The three lowest ¹D levels of O⁶⁺, with the repulsion screened at κ = 0.3

Two electrons move in continuous space around a fixed nucleus of charge 8. In atomic units,
H = p₁²/2 + p₂²/2 − 8/r₁ − 8/r₂ + exp(−0.3r₁₂)/r₁₂.
The ¹D sector has L = 2, even parity and symmetry in the positions of 1 and 2. Its continuum starts at E∞ = −32, the 1s energy of O⁷⁺. Enclose its lowest levels E₁ ≤ E₂ ≤ E₃, relative to the binding energies Bₖ = E∞ − Eₖ, taking the bound on E₄ from a homotopy.

Bounds and the final ranges are rounded outwards (lower ends down, upper ends up), but Ritz values along the path to the nearest. Gaps, shortfalls and margins come from the printed numbers, unless stated otherwise.

The start. Dropping exp(−0.3r₁₂)/r₁₂ leaves the hydrogenic H(0), whose lowest ¹D levels are at least −35.556 (1s3d), −34.000 (1s4d), −33.280 (1s5d), −32.889 (1s6d), −32.654 (1s7d), −32.500 (1s8d), −32.396 (1s9d), −32.320 (1s10d), −32.265 (1s11d) and −32.223 (1s12d).

The homotopy. H(t) = H(0) + t × exp(−0.3r₁₂)/r₁₂ increases with t, so a lower bound on a level holds for all later t. Each step picks a t at which level j is still under the known bound ρ on level j + 1, and bounds level j by Temple's inequality, Eⱼ ≥ ⟨H⟩ − σ²/(ρ − ⟨H⟩), for a function of 170 terms with variance σ². It starts from H(0)'s level 5, and rounds each bound down:
t | known | ⟨H(t)⟩ | σ² | new
1 | E₅ ≥ −32.654 | −32.8125 | 3.55e-5 | E₄ ≥ −32.813
So the index falls from 5 to 4, and that level's Ritz value at t = 1 is −32.812.

The lowest Ritz values along the path, in the homotopy's space of 170 terms:
t | E₁ | E₂ | E₃ | E₄
0 | −35.556 | −34.000 | −33.280 | −32.889
0.25 | −35.398 | −33.929 | −33.244 | −32.869
0.5 | −35.248 | −33.861 | −33.209 | −32.849
0.75 | −35.103 | −33.795 | −33.176 | −32.831
1 | −34.965 | −33.733 | −33.144 | −32.812

Temple and Lehmann. Take the bound on E₄ as ρ = −32.813. No level lies between E₃ and ρ, so (H − E₃)(H + 32.813) ≥ 0. Any ψ with ⟨H⟩ < −32.813 and variance σ² then gives E₃ ≥ ⟨H⟩ − σ²/(−32.813 − ⟨H⟩). Temple's bound uses the third Rayleigh–Ritz function, and Lehmann's the function that maximizes the right-hand side, among
ψ = [w₂²P(Ω) + w₁w₂P(Ω − 2) + w₁²P(Ω − 4)] exp(−8r₁ − 1.8r₂) + [w₂²P(Ω − 2) + w₁w₂P(Ω − 3)] exp(−8r₁ − 8r₂) + (1 ↔ 2),
where wⱼ = xⱼ + iyⱼ, and each P(n) is any polynomial of degree n in r₁, r₂, r₁₂ (absent for n < 0). The table gives the Ritz upper bound, that function's variance, the two lower bounds, and the gap from Lehmann to Ritz.
Ω | terms | Ritz | σ² | Temple | Lehmann | gap/B₃ | seconds
1 | 4 | −2.2 | 353 | – | – | – | 0.04
2 | 12 | −32.934 | 0.841 | −39.9 | −33.75 | 0.71 | 0.1
3 | 29 | −33.129 | 0.0972 | −33.44 | −33.175 | 0.040 | 0.4
4 | 59 | −33.1430 | 0.00876 | −33.170 | −33.1453 | 0.0020 | 0.8
5 | 107 | −33.14371 | 3.96e-4 | −33.1450 | −33.14384 | 1.1e-4 | 2
6 | 177 | −33.1437372 | 1.41e-5 | −33.143780 | −33.1437441 | 6.0e-6 | 4
Up to Ω = 1 the Ritz value exceeds −32.813, so no lower bound is given. Interval arithmetic certifies −33.1437441 ≤ E₃ ≤ −33.1437372, and the upper bound gives the scale B₃ ≈ 1.144.

A certificate of 10 terms:
ψ = (1 + 0.027r₁₂ − 0.75r₂² − 0.0065r₁r₂ + 0.0065r₁r₁₂ − 0.012r₁₂² + 0.2r₂³ + 0.0015r₁₂³) w₂² exp(−8r₁ − 1.8r₂) + (1.4r₂ + 1.1r₁₂) w₂² exp(−8r₁ − 8r₂) + (1 ↔ 2)
has ⟨H⟩ ≈ −33.1234 and σ² ≈ 0.0183. Subtracting 0.0183/0.3104 gives E₃ ≥ −33.183, which is 0.034 B₃ short of the upper bound. Refitting without each term in turn, with unrounded coefficients, multiplies the shortfall by 14, 1.1, 16, 1.0, 1.0, 1.1, 17, 1.1, 1.2, 1.5.

Uncertified moments of three trial functions for E₃, where a cusp is the mean logarithmic slope of ψ at contact:
function | Ritz, Ω = 2 | Lehmann, Ω = 2 (mostly level 2) | Ritz, Ω = 6
⟨r₁⟩ = ⟨r₂⟩ | 1.648 | 1.679 | 2.468
⟨r₁₂⟩ | 3.117 | 3.176 | 4.753
⟨1/r₁₂⟩ | 0.5487 | 0.3983 | 0.2910
cusp in r₁ (Kato's value: −8) | −8.000 | −8.000 | −8.000

Level 2. The lower bound on E₃, rounded down, now serves as ρ = −33.144, with
ψ = [w₂²P(Ω) + w₁w₂P(Ω − 2) + w₁²P(Ω − 4)] exp(−8r₁ − 2.3r₂) + [w₂²P(Ω − 2) + w₁w₂P(Ω − 3)] exp(−8r₁ − 8r₂) + (1 ↔ 2).
Ω | terms | Ritz | σ² | Temple | Lehmann | gap/B₂ | seconds
1 | 4 | −33.43 | 0.873 | −36.5 | −35.0 | 0.91 | 0.04
2 | 12 | −33.710 | 0.147 | −33.97 | −33.784 | 0.043 | 0.1
3 | 29 | −33.73155 | 0.0179 | −33.763 | −33.7387 | 0.0041 | 0.3
4 | 59 | −33.73272 | 0.00107 | −33.7346 | −33.73329 | 3.3e-4 | 0.8
5 | 107 | −33.732758 | 6.08e-5 | −33.73287 | −33.732804 | 2.7e-5 | 2
6 | 177 | −33.73275976 | 4.18e-6 | −33.7327669 | −33.7327632 | 2.0e-6 | 4
At Ω = 2, by the unrounded values, Lehmann gives up about 0.010 in ⟨H⟩ to cut σ² from 0.147 to 0.0466. So −33.7327632 ≤ E₂ ≤ −33.73275976, and the upper bound gives the scale B₂ ≈ 1.733.

A certificate of 9 terms:
ψ = (1 − 0.14r₂ − 0.15r₁r₂ + 0.15r₁r₁₂ − 0.16r₂³ + 0.041r₁r₂² − 0.04r₁r₁₂²) w₂² exp(−8r₁ − 2.3r₂) + (−0.17 + 0.72r₁₂) w₂² exp(−8r₁ − 8r₂) + (1 ↔ 2)
has ⟨H⟩ ≈ −33.7286 and σ² ≈ 0.00977. Subtracting 0.00977/0.5846 gives E₂ ≥ −33.746, which is 0.0076 B₂ short of the upper bound. Refitted without each term in turn, the shortfall grows by factors of 20, 1.5, 1.5, 1.5, 110, 1.4, 1.4, 1.2, 1.7.

Where the slack in E₂ is. By quadrature, each range of the larger distance holds these shares of the Ritz function's probability and variance:
max(r₁, r₂) | probability at Ω = 5 | σ² at Ω = 2 | σ² at Ω = 5
below 0.06 | < 0.1% | 0.1% | 0.5%
0.06 to 0.4 | 0.2% | 55.1% | 49.7%
0.4 to 3 | 48.7% | 38.2% | 45.4%
3 to 7 | 51.1% | 6.6% | 3.9%
above 7 | < 0.1% | < 0.1% | 0.5%

Level 1. The lower bound on E₂, rounded down, now serves as ρ = −33.74, with
ψ = [w₂²P(Ω) + w₁w₂P(Ω − 2) + w₁²P(Ω − 4)] exp(−8r₁ − 3.9r₂) + [w₂²P(Ω − 2) + w₁w₂P(Ω − 3)] exp(−8r₁ − 8r₂) + (1 ↔ 2).
Ω | terms | Ritz | σ² | Temple | Lehmann | gap/B₁ | seconds
0 | 1 | −33.752 | 7.706 | −676 | −676 | 220 | 0.03
1 | 4 | −34.745 | 1.61 | −36.4 | −35.52 | 0.26 | 0.05
2 | 12 | −34.937 | 0.412 | −35.29 | −34.993 | 0.019 | 0.1
3 | 29 | −34.9623 | 0.0578 | −35.010 | −34.9666 | 0.0015 | 0.4
4 | 59 | −34.96451 | 0.00516 | −34.9688 | −34.96480 | 9.8e-5 | 0.9
5 | 107 | −34.964649 | 3.29e-4 | −34.96492 | −34.964669 | 6.7e-6 | 2
6 | 177 | −34.9646561 | 1.78e-5 | −34.964671 | −34.9646577 | 5.4e-7 | 4
At Ω = 2, by the unrounded values, Lehmann gives up about 0.028 in ⟨H⟩ to cut σ² from 0.412 to 0.0981. So −34.9646577 ≤ E₁ ≤ −34.9646561, and the upper bound gives the scale B₁ ≈ 2.965.

A certificate of 8 terms:
ψ = (r₂ − 0.55r₂² − 0.079r₁r₂ + 0.011r₂r₁₂ + 0.077r₁r₁₂ + 0.54r₂³) w₂² exp(−8r₁ − 3.9r₂) + (0.21 + 0.13r₁₂) w₂² exp(−8r₁ − 8r₂) + (1 ↔ 2)
has ⟨H⟩ ≈ −34.95128 and σ² ≈ 0.0276. Subtracting 0.0276/1.21128 gives E₁ ≥ −34.9741, which is 0.0032 B₁ short of the upper bound. Refitted without each term in turn, the shortfall grows by factors of 54, 5.1, 1.5, 1.1, 1.5, 15, 8.7, 1.5.

What mattered for E₁. With the space at Ω = 5 restricted in one way at a time, the unrounded bounds lie this far from the unrounded Ritz value at Ω = 6, in units of B₁:
restriction | terms | Ritz above | Lehmann below
full space | 107 | 2.2e-6 | 4.0e-6
without exp(−8r₁ − 8r₂) | 80 | 4.0e-5 | 3.9e-5
no r₁₂ in P | 48 | 1.2e-4 | 0.0050
even powers of r₁₂ in P | 68 | 1.4e-5 | 0.0020
P linear in r₁₂ | 78 | 5.1e-6 | 4.1e-4
P quadratic in r₁₂ | 95 | 2.4e-6 | 3.7e-5
only the factor w₂² | 76 | 1.8e-5 | 4.8e-4

What the starting level buys:
start at t = 0 | steps in t | E₄ ≥ | margin over E₃'s upper bound, in B₃
E₄ ≥ −32.889 | none | −32.889 | 0.22
E₅ ≥ −32.654 | 1 | −32.813 | 0.29
E₆ ≥ −32.5 | 1, 1 | −32.813 | 0.29
E₇ ≥ −32.396 | 1, 1, 1 | −32.813 | 0.29
E₈ ≥ −32.32 | 1, 1, 1, 1 | −32.813 | 0.29
E₉ ≥ −32.265 | 1, 1, 1, 1, 1 | −32.813 | 0.29
E₁₀ ≥ −32.223 | 1, 1, 1, 1, 1, 1 | −32.813 | 0.29

What follows. One unit of energy is about 27.211 eV, and the approximate values come from the lower ends. The last 2 columns show how far each lower bound falls short of the best upper one, divided by that level's scale.
k | Bₖ | ≈ Bₖ in eV | H(0) | Lehmann
1 | 2.9646561 to 2.9646577 | 80.7 | 0.20 | 5.4e-7
2 | 1.73275976 to 1.73276320 | 47.2 | 0.15 | 2.0e-6
3 | 1.1437372 to 1.1437441 | 31.1 | 0.12 | 6.0e-6
The fourth ¹D level is bound by at most 0.82.